Counting the levels of NH⁷⁺ under −2 at R = 3

An electron in ℝ³ has H = −½Δ − 7/r_A − 1/r_B in atomic units, with A and B fixed 3 apart. How many states, not counting spin, lie below E = −2?

Intervals for energies are rounded outwards (lower ends down, upper ends up). The percentage comes from the printed numbers.

The united atom, of charge 8, has n < 4 there, or 1 + 4 + 9 = 14 states. The classical phase space holds 18.9. None of this is a proof.

With ξ = (r_A+r_B)/3, η = (r_B−r_A)/3 and axial angular momentum ±m, 2r_Ar_B(H + 2) splits into
X = −∂(ξ²−1)∂ + m²/(ξ²−1) + 9(ξ²−1) − 24ξ and Y = −∂(1−η²)∂ + m²/(1−η²) + 9(1−η²) − 18η.
Its positive prefactor keeps the number of negative directions, so each pair of eigenvalues with αᵢ + βⱼ < 0 is one level under −2, whose united-atom name has l = j+m and n = i+l+1. On Laguerre and Legendre series X and Y are diagonal plus squares. Dropping all squares gives αᵢ ≥ 6(2i+m+1) − m²/4 − 36 and βⱼ ≥ l(l+1) − 18. Keeping the squares among the first N and L coefficients raises these floors, and setting the other coefficients to zero gives ceilings. That brackets the number of levels at each m:
N | L | m=0 | m=1 | m=2 | m≥3 | states | time
0 | 0 | 0–21 | 0–16 | 0–9 | 0–6 | 0–83 | 1 ms
2 | 3 | 5–17 | 3–9 | 1–4 | 0–1 | 13–45 | 5 ms
3 | 5 | 7–11 | 3–4 | 1 | 0 | 15–21 | 5 ms
4 | 7 | 7 | 3–4 | 1 | 0 | 15–17 | 6 ms
5 | 9 | 7 | 3 | 1 | 0 | 15 | 7 ms

Here are the eigenvalues, each certified to a unit in its last place, and the last β with which each α has a negative sum. All of them grow with m, so the first empty m ends the list.
m = 0: α = −22.1, −13.2, −0.3, 15.6, …; β = −10.3, 3.9, 14.4, 19.9, 26.4, …. −22.1 pairs up to 19.9 (1sσ to 4fσ); −13.2 pairs up to 3.9 (2sσ, 3pσ); −0.3 pairs up to −10.3 (3sσ).
m = 1: α = −19.13, −7.71, 6.84, …; β = −2.32, 10.32, 19.21, …. −19.13 pairs up to 10.32 (2pπ, 3dπ); −7.71 pairs up to −2.32 (3pπ).
m = 2: α = −15.7, −2.3, …; β = 6.0, 17.4, …. −15.7 pairs up to 6.0 (3dδ).
m = 3: α = −12.0, …; β = 14.9, …. No sum is negative.
That makes exactly 7 + 2×(3 + 1) = 15 states.

Compared with the united atom, 4fσ has sunk below −2. As 15 > 14, merging the nuclei, which does bound the ground state from below, fails for excited ones. The last level in is 4fσ, in [−2.4225, −2.4224], and the first out is 4fπ, in [−1.9913, −1.9912]. Phase space was 26% too high.

At R = 1.5, X's last terms become 2.25(ξ²−1) − 12ξ, and Y's 2.25(1−η²) − 9η.
m = 0: α = −14.8, −9.5, −2.6, 6.9, …; β = −4.5, 3.6, 8.9, 14.0, 21.6, …. −14.8 pairs up to 14.0 (1sσ to 4fσ); −9.5 pairs up to 8.9 (2sσ to 4dσ); −2.6 pairs up to −4.5 (3sσ).
m = 1: α = −14.2, −7.2, 1.4, …; β = 0.4, 7.6, 13.9, 21.6, …. −14.2 pairs up to 13.9 (2pπ to 4fπ); −7.2 pairs up to 0.4 (3pπ).
m = 2: α = −13.2, −4.8, …; β = 6.0, 13.5, …. −13.2 pairs up to 6.0 (3dδ).
m = 3: α = −12.0, …; β = 12.8, …. No sum is negative.
That makes exactly 8 + 2×(4 + 1) = 18 states. From R = 3, the list gains 4fπ and 4dσ.

At R = 6, X's last terms become 36(ξ²−1) − 48ξ, and Y's 36(1−η²) − 36η.
m = 0: α = −39.4, −19.2, 5.3, 33.3, …; β = −22.2, 4.0, 26.2, 41.7, …. −39.4 pairs up to 26.2 (1sσ to 3dσ); −19.2 pairs up to 4.0 (2sσ, 3pσ); 5.3 pairs up to −22.2 (3sσ).
m = 1: α = −30.5, −7.9, 18.5, …; β = −8.2, 16.2, 36.0, …. −30.5 pairs up to 16.2 (2pπ, 3dπ); −7.9 pairs up to −8.2 (3pπ).
m = 2: α = −21.4, 3.4, …; β = 6.0, 28.5, …. −21.4 pairs up to 6.0 (3dδ).
m = 3: α = −12.0, …; β = 20.4, …. No sum is negative.
That makes exactly 6 + 2×(3 + 1) = 14 states. From R = 3, the list loses 4fσ.